Is there a bond in the 2pπ state of BLi⁷⁺?

An electron in ℝ³ has H = −½Δ − 5/r_A − 3/r_B in atomic units, with A and B fixed R apart. In ξ = (r_A+r_B)/R and η = (r_B−r_A)/R, the level that becomes 2p in the united atom, 2pπ, has axial angular momentum m = 1, no node in ξ and no node in η. With its energy E(R), does W = E + 15/R have a well, or dip under its limit at infinite R?

Bounds are rounded outwards (lower ones down, upper ones up), with R²E rounded down, distances after "good to" up and chords' coefficients to the nearest. The percentage and the limit on t come from the printed numbers, and are rounded down.

At large R, 2pπ becomes A's n = 2 parabolic state with n₁ = 0, n₂ = 0, at −25/8. There W ≈ −25/8 + 12/R + 18/(25R³) (uncertified), which repels at long range through the charges 3 and 4 of the fragments.

With E = −2p²/R², 2r_Ar_B(H−E) is the sum of X = −∂(ξ²−1)∂ + 1/(ξ²−1) + p²(ξ²−1) − 8Rξ on ξ > 1 and Y = −∂(1−η²)∂ + 1/(1−η²) + p²(1−η²) − 2Rη on |η| < 1. X's lowest eigenvalue α and Y's lowest β grow with p and cancel at the level, so 2pπ lies above a trial energy exactly when α + β > 0 there. On Laguerre and Legendre series, X and Y are diagonal plus a sum of squares. Dropping the squares beyond a cut gives exact floors under α and β, and zeroing the coefficients beyond it gives ceilings. At R = 30, cuts at N Laguerre and L Legendre terms give:
N | L | W ≥ | W ≤ | above −25/8?
2 | 12 | −4.835 | −2.441 | undecided
2 | 14 | −3.541 | −2.610 | undecided
2 | 16 | −2.925 | −2.688 | yes
2 | 18 | −2.765 | −2.716 | yes
2 | 20 | −2.732 | −2.723 | yes
2 | 23 | −2.726 | −2.724 | yes

By the virial theorem the product RE falls as R grows, with slope −⟨−½Δ⟩. So a floor under E at R keeps W ≥ −25/8 inwards as far as (RE + 15)/(−25/8). From R = 30:
E(30) ≥ −3.23, so RW ≥ 30×(−3.23) + 15 = −81.9, good to 26.3.
E(26.3) ≥ −3.24, so RW ≥ 26.3×(−3.24) + 15 = −70.212, good to 22.5.
E(22.5) ≥ −3.26, so RW ≥ 22.5×(−3.26) + 15 = −58.35, good to 18.7.
E(18.7) ≥ −3.29, so RW ≥ 18.7×(−3.29) + 15 = −46.523, good to 14.9.
E(14.9) ≥ −3.33, so RW ≥ 14.9×(−3.33) + 15 = −34.617, good to 11.1.
E(11.1) ≥ −3.4, so RW ≥ 11.1×(−3.4) + 15 = −22.74, good to 7.3.
E(7.3) ≥ −3.54, so RW ≥ 7.3×(−3.54) + 15 = −10.842, good to 3.5.
E(3.5) ≥ −3.98, so RW ≥ 3.5×(−3.98) + 15 = 1.07, which isn't negative.
These 8 steps (70 ms) prove W ≥ −25/8 for all R ≤ 30. They exclude neither a well above −25/8 nor one beyond 30. The 12/R alone would allow steps of 12/(25/8) ≈ 3.84; the first is 3.7, and the shortest but the last 3.7.

As the lowest level of its symmetry, 2pπ also has a concave R²E, since in lengths scaled by R it is the minimum of expectation values that are linear in R. So its chords are floors, and 5 of them (with coefficients shown rounded) do the same work:
0 to 2: R²E from 0 to −18.38, so W ≥ 5.81/R ≥ 2.9050
2 to 5: R²E from −18.38 to −93.03, so W ≥ 31.3867/R² − 9.88333/R ≥ −0.7212
5 to 10: R²E from −93.03 to −342.44, so W ≥ 156.38/R² − 34.882/R ≥ −1.9452
10 to 20: R²E from −342.44 to −1309.97, so W ≥ 625.09/R² − 81.753/R ≥ −2.6731
20 to 30: R²E from −1309.97 to −2902.48, so W ≥ 1875.05/R² − 144.251/R ≥ −2.7744

At R = 30, E ≤ −3.2249 lies at least 0.0999 under −25/8, which is at least 19.9% of the repulsion 15/30. Multiplying both charges by t and dividing R by t multiplies E by t² and the repulsion by t³, so 2pπ would dip under its limit for t < 0.199.